Ground state of a quantum tree with seven Dirichlet ends

The wires are AB, AC, BE, CD, CF, EG, EH, FI, IJ, IK, KL, LM, AO, BO, DO, DO, FO, KO, LO of length 1. On each, the Hamiltonian is −d²/dx². At an end marked O, ψ = 0. At the vertices A to M, ψ is continuous and its outgoing slopes add up to zero. Bound the lowest level λ₁.

Bounds are rounded outwards (lower ones down, upper ones up), and the tabulated energies are rounded up. Gaps come from the printed bounds.

The total length is 19, and cutting BE, EG, EH, IJ or LM would isolate a part from O, so rearrangement onto an interval with one free end gives λ₁ ≥ π²/1444 ≥ 0.00683.

The torsion function w solves −w″ = 1. Its vertex values, named after the vertices, obey Σ(own − neighbour's)/ℓ = Σℓ/2, summed over a vertex's wires, of lengths ℓ:

6A − 2B − 2C = 3
−2A + 6B − 2E = 3
−2A + 6C − 2D − 2F = 3
−2C + 6D = 3
−2B + 6E − 2G − 2H = 3
−2C + 6F − 2I = 3
−2E + 2G = 1
−2E + 2H = 1
−2F + 6I − 2J − 2K = 3
−2I + 2J = 1
−2I + 6K − 2L = 3
−2K + 6L − 2M = 3
−2L + 2M = 1

So (A, B, C, D, E, F, G, H, I, J, K, L, M) = (1286, 1695, 1374, 721, 3010, 1326, 3273, 3273, 1815, 2078, 1252, 1152, 1415)/526.

wire | ℓ | w, with x from the first end | maximum | ∫w | ∫w²
AB | 1 | 643/263 + 336x/263 − x²/2 | 3.222 at B | 2.917 | 8.56
AC | 1 | 643/263 + 351x/526 − x²/2 | 2.668 at x = 351/526 | 2.612 | 6.83
BE | 1 | 1695/526 + 3x − x²/2 | 5.722 at E | 4.556 | 21.28
CD | 1 | 687/263 − 195x/263 − x²/2 | 2.612 at C | 2.075 | 4.43
CF | 1 | 687/263 + 215x/526 − x²/2 | 2.696 at x = 215/526 | 2.650 | 7.02
EG | 1 | 1505/263 + x − x²/2 | 6.222 at G | 6.056 | 36.69
EH | 1 | 1505/263 + x − x²/2 | 6.222 at H | 6.056 | 36.69
FI | 1 | 663/263 + 376x/263 − x²/2 | 3.451 at I | 3.069 | 9.49
IJ | 1 | 1815/526 + x − x²/2 | 3.951 at J | 3.784 | 14.34
IK | 1 | 1815/526 − 150x/263 − x²/2 | 3.451 at I | 2.999 | 9.09
KL | 1 | 626/263 + 163x/526 − x²/2 | 2.428 at x = 163/526 | 2.369 | 5.61
LM | 1 | 576/263 + x − x²/2 | 2.690 at M | 2.523 | 6.39
AO | 1 | 643/263 − 1023x/526 − x²/2 | 2.445 at A | 1.306 | 2.20
BO | 1 | 1695/526 − 716x/263 − x²/2 | 3.222 at B | 1.695 | 3.74
DO | 1 | 721/526 − 229x/263 − x²/2 | 1.371 at D | 0.769 | 0.75
DO | 1 | 721/526 − 229x/263 − x²/2 | 1.371 at D | 0.769 | 0.75
FO | 1 | 663/263 − 1063x/526 − x²/2 | 2.521 at F | 1.344 | 2.34
KO | 1 | 626/263 − 989x/526 − x²/2 | 2.380 at K | 1.273 | 2.10
LO | 1 | 576/263 − 889x/526 − x²/2 | 2.190 at L | 1.178 | 1.79

For a positive function, the least value of −w″/w is a lower bound (Barta), so λ₁ ≥ 1/max w ≥ 0.1607. As a trial state, w gives λ₁ ≤ ∫w/∫w² ≈ 50.00/180.1, at most 0.2777.

Grounding one more vertex (ψ = 0 there) gives a lowest level of at most λ₂. The new torsion function peaks at 5 for A, 3.803 for B, 57/10 for C, 6.097 for D, 3.850 for E, 6 for F, 3.883 for G, 3.883 for H, 177/29 for I, 6.161 for J, 216/35 for K, 6.203 for L and 6.213 for M. With B grounded it has A = 129/109, C = 447/218, D = 129/109, E = 5/2, F = 249/109, G = 3, H = 3, I = 360/109, J = 829/218, K = 253/109, L = 471/218, M = 290/109 and peaks at J, so Barta gives λ₂ ≥ 0.262.

With more digits, the energy of w is 49.998/180.10 ≈ 0.27761, and its variance is 19/180.10 − 0.27761² ≈ 0.02843. Temple's inequality needs λ₂ above that energy, so 0.262 is of no use with w. Each further step solves −v″ = w and replaces w by v. The table gives its energy and variance, and Temple's bound both with λ₂ ≥ 0.262 and with λ₂ ≥ 0.396, which an exact count of levels proves.

step | upper | variance | lower, with 0.262 | with 0.396 | smaller gap/upper | time so far
1 | 0.27762 | 0.02843 | no bound | 0.0374 | 87% | <1 ms
2 | 0.23287 | 0.00362 | 0.1085 | 0.2106 | 9.6% | 3 ms
3 | 0.2192 | 0.00108 | 0.1939 | 0.2130 | 2.8% | 5 ms
4 | 0.21495 | 0.00032 | 0.2081 | 0.2131 | 0.86% | 8 ms

With the bound on λ₂ at 1.84 times the last energy, this converges slowly. On a wire of length ℓ, a solution of energy k² is fixed by its end values, which allows an exact count. The number of levels below k² is Σ⌊kℓ/π⌋ plus the number of negative Gaussian pivots of the vertex matrix with diagonal Σ cot kℓ and off-diagonals −1/sin kℓ.

Here every kℓ is below π, so only the pivots count.

k | pivots, A to M | count
0.4617 | 6.03, 5.19, 5.06, 5.03, 5.03, 4.83, 1.01, 0.0047, 3.63, 0.620, 1.52, 2.72, 0.158 | 0
0.4618 | 6.03, 5.19, 5.06, 5.03, 5.03, 4.83, 1.01, 0.0042, 3.46, 0.553, 0.741, −0.772, 8.53 | 1

The count alone gives 0.213166 ≤ λ₁ ≤ 0.213260.